An undecomino in the magnetic field B = 2

· ■ · ·
■ ■ ■ ■
■ ■ ■ ·
■ ■ ■ ·

These unit squares have the origin at the picture's lower left corner. Bound the lowest eigenvalue λ₁ of the continuum (−i∇ − A)², with curl A = B and hard walls.

Bounds, including that on |A|, are rounded outwards (lower ones down, upper ones up). Percentages come from the printed bounds.

The flux is 2×11/2π = 3.50 quanta. Take A = B(−0.5y + 0.9, 0.5x − 0.9).

hull corner | A/B | squared
(0, 0) | (0.9, −0.9) | 1.62
(3, 0) | (0.9, 0.6) | 1.17
(4, 2) | (−0.1, 1.1) | 1.22
(4, 3) | (−0.6, 1.1) | 1.57
(2, 4) | (−1.1, 0.1) | 1.22
(1, 4) | (−1.1, −0.4) | 1.37
(0, 3) | (−0.6, −0.9) | 1.17

So |A| ≤ 1.28B, and by the triangle inequality no √λₙ moves faster than 1.28 per unit of B. If the bound so carried for level n exceeds Ritz value n − 1, Lehmann–Goerisch restores tight lower bounds below n. Each step thus spends at least one level. At B = 0, where Lehmann–Goerisch starts the chain from Liu's bound on a higher level, 2.0870 ≤ λ₁ ≤ 2.0872. Each row carries one bound to the next field, checks it against the Ritz value below it, and encloses λ₁ there.

at the old B | new B | carried bound | Ritz | λ₁
λ₂₇ ≥ 40.53 | 0.08 | (√40.53 − 0.1024)² ≥ 39.23 | λ₂₆ ≤ 38.26 | 2.087 to 2.089
λ₂₅ ≥ 37.32 | 0.2 | (√37.32 − 0.1536)² ≥ 35.46 | λ₂₄ ≤ 34.78 | 2.093 to 2.094
λ₂₄ ≥ 34.48 | 0.22 | (√34.48 − 0.0256)² ≥ 34.18 | λ₂₃ ≤ 33.59 | 2.094 to 2.095
λ₂₂ ≥ 32.66 | 0.26 | (√32.66 − 0.0512)² ≥ 32.07 | λ₂₁ ≤ 31.25 | 2.097 to 2.098
λ₂₁ ≥ 31.02 | 0.28 | (√31.02 − 0.0256)² ≥ 30.73 | λ₂₀ ≤ 30.21 | 2.098 to 2.099
λ₂₀ ≥ 29.96 | 0.36 | (√29.96 − 0.1024)² ≥ 28.84 | λ₁₉ ≤ 28.24 | 2.106 to 2.107
λ₁₉ ≥ 28.05 | 0.38 | (√28.05 − 0.0256)² ≥ 27.77 | λ₁₈ ≤ 27.37 | 2.108 to 2.109
λ₁₈ ≥ 27.18 | 0.42 | (√27.18 − 0.0512)² ≥ 26.64 | λ₁₇ ≤ 26.22 | 2.113 to 2.114
λ₁₇ ≥ 26.09 | 0.5 | (√26.09 − 0.1024)² ≥ 25.05 | λ₁₆ ≤ 24.73 | 2.124 to 2.125
λ₁₆ ≥ 24.61 | 0.64 | (√24.61 − 0.1792)² ≥ 22.86 | λ₁₅ ≤ 22.60 | 2.148 to 2.149
λ₁₅ ≥ 22.48 | 0.72 | (√22.48 − 0.1024)² ≥ 21.51 | λ₁₄ ≤ 21.41 | 2.164 to 2.165
λ₁₄ ≥ 21.27 | 0.88 | (√21.27 − 0.2048)² ≥ 19.42 | λ₁₃ ≤ 19.35 | 2.202 to 2.203
λ₁₂ ≥ 19.13 | 0.96 | (√19.13 − 0.1024)² ≥ 18.24 | λ₁₁ ≤ 18.01 | 2.224 to 2.225
λ₁₁ ≥ 17.96 | 1.12 | (√17.96 − 0.2048)² ≥ 16.26 | λ₁₀ ≤ 16.14 | 2.273 to 2.274
λ₁₀ ≥ 16.10 | 1.28 | (√16.10 − 0.2048)² ≥ 14.49 | λ₉ ≤ 14.42 | 2.329 to 2.330
λ₉ ≥ 14.28 | 1.32 | (√14.28 − 0.0512)² ≥ 13.89 | λ₈ ≤ 13.67 | 2.344 to 2.345
λ₈ ≥ 13.62 | 1.44 | (√13.62 − 0.1536)² ≥ 12.50 | λ₇ ≤ 12.42 | 2.392 to 2.393
λ₇ ≥ 12.36 | 1.62 | (√12.36 − 0.2304)² ≥ 10.79 | λ₆ ≤ 10.56 | 2.471 to 2.472
λ₆ ≥ 10.52 | 1.68 | (√10.52 − 0.0768)² ≥ 10.02 | λ₅ ≤ 9.849 | 2.499 to 2.500
λ₅ ≥ 9.792 | 1.94 | (√9.792 − 0.3328)² ≥ 7.819 | λ₄ ≤ 7.771 | 2.632 to 2.633
λ₄ ≥ 7.728 | 2 | (√7.728 − 0.0768)² ≥ 7.306 | λ₃ ≤ 6.411 | 2.66487 to 2.66501

After 21 steps with 1381 quintic functions (8.2 s), 2.66487 ≤ λ₁ ≤ 2.66501, a width of 0.024% of the magnetic shift, which is about 2.66501 − 2.0870 = 0.57801. Also 4.156 ≤ λ₂ ≤ 4.157 and 6.406 ≤ λ₃ ≤ 6.411. The Landau bound λ₁ ≥ B reaches 75% of λ₁, and the diamagnetic bound, which is the field-free 2.0870, reaches 78%. Uncertified, the field-free state has the position covariance C ≈ [0.296, 0.008; 0.008, 0.328], so its shift B² det C/tr C ≈ 0.622 in the best linear gauge is 1.08 times the true one.